The monomer–dimer gas on a three-dimensional net with coordination 3 and 5

The infinite net has sites A, B, C and D in each cell (r₁,r₂,r₃). The bonds are A–B, A–B(1,0,0), A–C, A–D(0,1,0), A–D(0,0,−1), B–D, C–D, C–D(1,0,0) and their translates, where a bare letter means cell 0. Dimers cover bonds, no two sharing a site, with activity z = 2. Bound the pressure p = lim (ln Z)/N per site.

Bounds are rounded outwards (lower ones down, upper ones up). Gaps and percentages come from the printed numbers.

By Heilmann–Lieb the matching polynomial's roots are real, with squares x ≤ 4(5 − 1) = 16. So p is the mean of g(x) = ½ ln(1 + 2x), whose derivatives alternate in sign. By Godsil, ⟨xᵏ⟩ counts closed walks of length 2k on the tree of self-avoiding paths.

From A or D, the paths of 1, 2, … steps number 5, 14, 44, 136, 400, and the closed walks of 2, 4, … steps 5, 5² + 3×2 + 2×4 = 39, 5³ + 2×5×14 + 3×2² + 2×4² + 44 = 353, then 3447 and 35269.
From B or C, the paths of 1, 2, … steps number 3, 12, 36, 104, 336, and the closed walks of 2, 4, … steps 3, 3² + 3×4 = 21, 3³ + 2×3×12 + 3×4² + 36 = 183, then 1757 and 17819.
With two rings of 4 bonds per cell, the mean first departs from that on the tree of all non-reversing paths at k = 4: 2606 − 8×2/4 = 2602.

For k = 0, 1, …, the moments mₖ = ⟨xᵏ⟩ begin 1, 4, 30, 268, 2602, 26544, 279906, 3022940. The means of (16 − x)xᵏ begin 12, 34, 212, 1686, 15088, 144798.

A Gauss, Radau or Lobatto rule replaces the spectrum by a few weighted nodes with the same moments up to order K, fixing none, one or both ends of x's range as nodes. The others are the roots of a polynomial that is orthogonal under the weight which vanishes at those ends. The rule integrates a Hermite interpolant of g, whose remainder has one sign, so rules with a node at 0 give lower bounds and the others upper bounds.
K = 1: Lobatto gives (3/4) g(0) + (1/4) g(16), so p ≥ 0.437.
   Gauss gives g(4), so p ≤ 1.099.
K = 2: Radau gives (7/15) g(0) + (8/15) g(15/2), so p ≥ 0.739.
   Radau gives (72/79) g(17/6) + (7/79) g(16) ≈ 0.865 + 0.155, so p ≤ 1.020.
K = 3: Lobatto gives (347/848) g(0) + 0.5584 g(106/17) + (43/1328) g(16) ≈ 0 + 0.7261 + 0.0566, so p ≥ 0.782.
   Gauss, from the roots of 7x² − 74x + 86, gives 0.6625 g((37 − √767)/7) + 0.3375 g((37 + √767)/7) ≈ 0.430 + 0.501, so p ≤ 0.931.
K = 4: Radau, from the roots of 43x² − 592x + 1559, gives (481/1559) g(0) + 0.45962 g(3.548) + 0.23185 g(10.22) ≈ 0 + 0.4806 + 0.3553, so p ≥ 0.835.
   Radau, from the roots of 347x² − 3256x + 3095, gives 0.6084 g(1.073) + 0.3795 g(8.310) + 0.01208 g(16) ≈ 0.3487 + 0.5444 + 0.0211, so p ≤ 0.915.
K = 5: Lobatto, from the roots of 619x² − 7778x + 17803, gives 0.2823 g(0) + 0.441099 g(3.00986) + 0.272063 g(9.55557) + 0.004540 g(16) ≈ 0 + 0.429790 + 0.408268 + 0.007937, so p ≥ 0.845.
   Gauss, from the roots of 481x³ − 8154x² + 33633x − 18820, gives 0.4914 g(0.6615) + 0.3415 g(5.462) + 0.16713 g(10.829) ≈ 0.2071 + 0.4232 + 0.2608, so p ≤ 0.892.
K = 6: Radau, from the roots of 4705x³ − 94607x² + 533393x − 722381, gives 0.2299 g(0) + 0.3771 g(1.983) + 0.2678 g(6.894) + 0.12517 g(11.231) ≈ 0 + 0.302 + 0.361 + 0.197, so p ≥ 0.860.
   Radau, from the roots of 100515x³ − 1584137x² + 5904091x − 2864195, gives 0.4601 g(0.5688) + 0.3374 g(4.839) + 0.2008 g(10.35) + 0.001699 g(16) ≈ 0.175 + 0.400 + 0.309 + 0.003, so p ≤ 0.887.

Gaps are relative to the last row's midpoint, p ≈ 0.872, and some odd K are skipped.
K | p ≥ | p ≤ | gap/p
6 | 0.860 | 0.887 | 3.1%
7 | 0.863 | 0.879 | 1.8%
8 | 0.8680 | 0.8772 | 1.1%
10 | 0.8706 | 0.8741 | 0.40%
12 | 0.8716 | 0.8730 | 0.16%
14 | 0.87197 | 0.87249 | 0.060%
15 | 0.87202 | 0.87236 | 0.039%
These rules and 15 exact moments took 2 s. The Mayer series begins 4 − 30 + 1072/3 − 5204 ≈ −4873, with growing terms. Over a range of z, K = 8 gives:
z | p ≥ | p ≤
1/2 | 0.44853 | 0.44881
1 | 0.6420 | 0.6442
2 | 0.8680 | 0.8772
4 | 1.117 | 1.145
8 | 1.382 | 1.440
20 | 1.744 | 1.862

The covered share of the sites is ρ = ⟨zx/(1 + zx)⟩. Its derivatives in x alternate too, and the rules without the top node are Padé approximants. These are the first few.
ρ ≤ 4z/(1 + 4z) ≤ 0.8889
ρ ≥ 8z/(2 + 15z) = 0.5000
ρ ≤ (28z + 86z²)/(7 + 74z + 86z²) ≤ 0.8017
ρ ≥ (172z + 1078z²)/(43 + 592z + 1559z²) ≥ 0.6238
ρ ≤ (1924z + 18186z² + 18820z³)/(481 + 8154z + 33633z² + 18820z³) ≤ 0.7525
K = 15 gives 0.7051 ≤ ρ ≤ 0.7073. The Bethe approximation, which ignores rings, gives p ≈ 0.8698, and that lies 0.25% of p below the lower bound.